Ground-state bootstrap of three planar rotors with cosine coupling

The angles φⱼ have period 2π, and nⱼ = −i ∂/∂φⱼ has no cut-off. H = n₁² + n₂² + n₃² + V, with
  V = 4 cos(φ₁ − φ₃) + 4 cos(φ₂ + φ₃) − 6 cos 3φ₁ + cos 3φ₃.
Bound the ground energy E₀ on both sides.

Bounds are rounded outwards (lower ones down, upper ones up). Gaps and growth factors come from the printed numbers.

The ground state is invariant under (φ₁, φ₂, φ₃) → (−φ₁, −φ₂, −φ₃). For an angle θ, write i[H, θ] = 2κm with [θ, m] = i, and V′ = i[m, V]. The stationarity of m sin tθ is the recursion 2κt⟨m cos tθ m⟩ = ⟨V′ sin tθ⟩ − ½κt³⟨cos tθ⟩. For instance, at t = 1:
  θ = 3φ₁: κ = 9, m = (1/3)n₁, V′ = (−4 sin(φ₁ − φ₃) + 18 sin 3φ₁)/3
    ⟨m cos θ m⟩ = (18 − 27⟨cos 3φ₁⟩ − 4⟨cos(2φ₁ + φ₃)⟩ + 4⟨cos(4φ₁ − φ₃)⟩ − 18⟨cos 6φ₁⟩)/108
  θ = φ₁ − φ₃: κ = 2, m = 0.5n₁ − 0.5n₃, V′ = −4 sin(φ₁ − φ₃) + 2 sin(φ₂ + φ₃) + 9 sin 3φ₁ + 1.5 sin 3φ₃
    ⟨m cos θ m⟩ = (−8 − 4⟨cos(φ₁ + φ₂)⟩ − 4⟨cos(φ₁ − φ₃)⟩ + 18⟨cos(2φ₁ + φ₃)⟩ − 3⟨cos(φ₁ + 2φ₃)⟩ + 8⟨cos(2φ₁ − 2φ₃)⟩ + 4⟨cos(φ₁ − φ₂ − 2φ₃)⟩ − 18⟨cos(4φ₁ − φ₃)⟩ + 3⟨cos(φ₁ − 4φ₃)⟩)/16
  θ = φ₂ + φ₃: κ = 2, m = 0.5n₂ + 0.5n₃, V′ = 2 sin(φ₁ − φ₃) − 4 sin(φ₂ + φ₃) − 1.5 sin 3φ₃
    ⟨m cos θ m⟩ = (−8 − 4⟨cos(φ₁ + φ₂)⟩ − 4⟨cos(φ₂ + φ₃)⟩ − 3⟨cos(φ₂ − 2φ₃)⟩ + 4⟨cos(φ₁ − φ₂ − 2φ₃)⟩ + 8⟨cos(2φ₂ + 2φ₃)⟩ + 3⟨cos(φ₂ + 4φ₃)⟩)/16

For a real periodic F, H is the local energy ε = (H exp F)/exp F plus a positive form in the operators ∂ⱼ − ∂ⱼF. Take
  F = −0.3 cos(φ₁ − φ₃) − 0.8 cos(φ₂ + φ₃) + 0.4 cos 3φ₁ − 0.1 cos 3φ₃
  ∂₁F = 0.3 sin(φ₁ − φ₃) − 1.2 sin 3φ₁
  ∂₂F = 0.8 sin(φ₂ + φ₃)
  ∂₃F = −0.3 sin(φ₁ − φ₃) + 0.8 sin(φ₂ + φ₃) + 0.3 sin 3φ₃
  ε = −1.495 − 0.24 cos(φ₁ + φ₂) + 3.4 cos(φ₁ − φ₃) + 2.4 cos(φ₂ + φ₃) − 2.4 cos 3φ₁ + 0.36 cos(2φ₁ + φ₃) − 0.09 cos(φ₁ + 2φ₃) − 0.24 cos(φ₂ − 2φ₃) + 0.1 cos 3φ₃ + 0.09 cos(2φ₁ − 2φ₃) + 0.24 cos(φ₁ − φ₂ − 2φ₃) + 0.64 cos(2φ₂ + 2φ₃) − 0.36 cos(4φ₁ − φ₃) + 0.09 cos(φ₁ − 4φ₃) + 0.24 cos(φ₂ + 4φ₃) + 0.72 cos 6φ₁ + 0.045 cos 6φ₃
A sum of squares proves ε ≥ −8.7, so E₀ ≥ −8.7.

At level L, an operator O combines products of up to L of V's exponentials, and of up to L − 1 with one nⱼ. Every state has ⟨O†O⟩ ≥ 0, and the ground state is stationary and has ⟨O†[H, O]⟩ ≥ 0 too. The least and greatest ⟨H⟩ that they allow bound E₀, by exactly checked semidefinite duals. The gap is from the lower bound to the best trial energy, relative to the energy gained from V, −E₀ ≈ 6.62.

L | operators | lower, from ⟨O†O⟩ alone | lower | upper | gap | seconds
1 | 12 | −7.94 | −7.51 | none | 0.14 | 0.09
2 | 68 | −6.708 | −6.648 | −2.03 | 0.0048 | 11

Trial states give E₀ ≤ −6.38 (a product state) and E₀ ≤ −6.616 (all |nⱼ| ≤ 13). With constraints left out at level 2:

restriction | lower | distance from the best trial energy grows by
no exponential multiplies an nⱼ | −6.82 | ×6.4
⟨O†[H, O]⟩ ≥ 0 only at level 1, stationarity kept | −6.689 | ×2.3
no product of two exponentials | −6.78 | ×5.1

The constraints bound other means too. The last two columns are uncertified.

mean of | certified at level 2, with ⟨H⟩ ≤ the trial energy | an optimum of ⟨O†O⟩ ≥ 0 at level 1 | product state
cos(φ₁ − φ₃) | [−0.833, −0.806] | −0.82 | −0.83
cos(φ₂ + φ₃) | [−0.772, −0.747] | −0.77 | −0.72
cos 3φ₁ | [0.540, 0.586] | 0.60 | 0.58
cos 3φ₃ | [−0.318, −0.272] | −0.47 | −0.37

Second-order perturbation theory gives −10.06, which is provably too low. The harmonic approximation min V + ½Σω, with min V ≈ −15 and ω ≈ 2.39, 5.96, 10.81, gives −5.42, which is provably too high.